Certifying the spin gap of a C₁₂H₆ cation with four pentagons in the Hubbard model

The neutral parent is C₁₂H₆, with the SMILES C1=CC2=C3C4=C(C=CC4=C2)C=C13. Its 12 carbons, numbered in that order, have one π orbital each, and the 15 bonds are 1–2–…–10, 11–12, 1–12, 3–10, 4–12, 5–9 and 6–11. The Hamiltonian is H = −t Σ hᵢⱼ + U Σ nᵢ↑nᵢ↓, where hᵢⱼ = Σσ (c†ᵢσ cⱼσ + h.c.) hops along a bond. Here t = 1 and U = 2, so energies are in units of t.

For 11 π electrons in this finite lattice model, E(S) is the lowest energy with total spin S. Which spin lies lowest, and by how much?

Bounds are rounded outwards (lower ones down, upper ones up). Gaps and ratios come from the rounded numbers.

The Hückel levels are −2.618, −1.861, −1.618, −1, −0.618, −0.382, −0.254, 0.618, 1.618, 2 (twice) and 2.115, so 11 free electrons leave an open shell, with one in the orbital at −0.382. Atom by atom, the frontier orbital is (0.17, 0.17, −0.11, 0.34, 0.34, −0.11, 0.17, 0.17, −0.11, −0.55, −0.55, −0.11) at −0.382. The table has the first four of the six possible spins.

S | multiplets | free electrons | E(S) ≤ (Lanczos vector)
1/2 | 339,768 | −15.81 | −11.623
3/2 | 283,140 | −15.45 | −11.427
5/2 | 94,380 | −13.83 | −10.382
7/2 | 13,728 | −10.59 | −8.029

The trial states suggest Δ = E(3/2) − E(1/2) ≈ 0.196, but a positive lower bound on Δ needs a lower bound on E(3/2) above −11.623. We minimize ⟨H⟩ over moments for which ⟨A†B⟩ is a positive semidefinite matrix, and verify the dual solution in interval arithmetic. The sector enters as ⟨A†Z⟩ = 0 for Z = Σnᵢ − 11 and the total Sᶻ − S and S⁺, which annihilate a multiplet's top state. Moments are averaged over the four permutations of the atoms that preserve H. Rung 0 draws A and B from 1, cᵢσ, nᵢ, nᵢ↑nᵢ↓, cᵢ↑cᵢ↓ and the spins Sᵢ, and each later rung adds a family, all together with adjoints, spin-rotated images and i ↔ j.

rung | added | moments | seconds | E(1/2) ≥ | E(3/2) ≥ | Δ ≥ | Δ ≤
0 | – | 261 and 261 | 0.4 | −15.806 | −15.448 | −3.825 | 4.379
1 | nᵢ↓cᵢ↑ on the 12 atoms | 371 and 371 | 0.5 | −12.572 | −12.100 | −0.477 | 1.145
2 | Sᶻᵢcⱼ↑ + S⁻ᵢcⱼ↓ on the 15 bonds | 908 and 908 | 3.6 | −12.084 | −11.754 | −0.131 | 0.657
3 | Sᶻᵢcₖ↑ + S⁻ᵢcₖ↓ on the 24 pairs i, k two bonds apart | 2597 and 2597 | 41 | −11.962 | −11.668 | −0.045 | 0.535
4 | c†ⱼ↓cᵢ↑cᵢ↓ on the 15 bonds | 3970 and 3970 | 100 | −11.953 | −11.649 | −0.026 | 0.526

No rung proves Δ > 0: the last leaves 0.222 between the bounds on E(3/2), which is 1.1 times the expected gap. The differences of each rung's two lower bounds, 0.472, 0.330, 0.294 and 0.304 from rung 1 on, are only estimates. At rung 2, a rotation-invariant mixture with only ⟨S²⟩ ≥ 15/4 has 462 moments and gives E(3/2) ≥ −12.118, a loss of 0.364. Keeping Sᶻ = 3/2 but dropping the condition on S⁺ gives −11.757, a loss of 0.003.

Some uncertified moments at rung 4, beside the symmetry-averaged trial states', are:

moment | S = 1/2, optimum | S = 1/2, trial | S = 3/2, optimum | S = 3/2, trial
⟨Sᶻ₁⟩ | 0.026 | 0.014 | 0.104 | 0.089
⟨Sᶻ₃⟩ | 0.023 | −0.012 | 0.113 | 0.130
⟨Sᶻ₄⟩ | 0.054 | 0.053 | 0.153 | 0.155
⟨Sᶻ₁₀⟩ | 0.098 | 0.193 | 0.162 | 0.156
⟨h₁₂⟩ | 1.121 | 1.003 | 1.261 | 1.365
⟨h₁,₁₂⟩ | 1.091 | 1.234 | 0.911 | 0.865
⟨h₃₄⟩ | 0.759 | 0.702 | 0.864 | 0.874
⟨h₃,₁₀⟩ | 1.034 | 1.005 | 1.023 | 1.038
⟨h₄₅⟩ | 1.144 | 1.266 | 0.915 | 0.928
electrons per orbital at −1.000 | 1.881 | 1.898 | 1.807 | 1.907
electrons per orbital at −0.618 | 1.486 | 1.849 | 1.098 | 1.011
electrons per orbital at −0.382 | 1.093 | 0.990 | 1.024 | 1.007
electrons per orbital at −0.254 | 0.449 | 0.180 | 0.930 | 0.986
electrons per orbital at 0.618 | 0.071 | 0.070 | 0.141 | 0.082

For other values of U the first rungs give these lower bounds on Δ.

U | E(1/2) ≤ | E(3/2) ≤ | difference | rung 1 | rung 2 | rung 3
1 | −13.522 | −13.269 | 0.253 | 0.040 | 0.143 | 0.178
4 | −8.901 | −8.748 | 0.153 | −1.342 | −0.597 | −0.444
8 | −6.221 | −6.122 | 0.099 | −1.970 | −1.003 | −0.802
16 | −4.440 | −4.405 | 0.035 | −2.046 | −1.112 | −0.882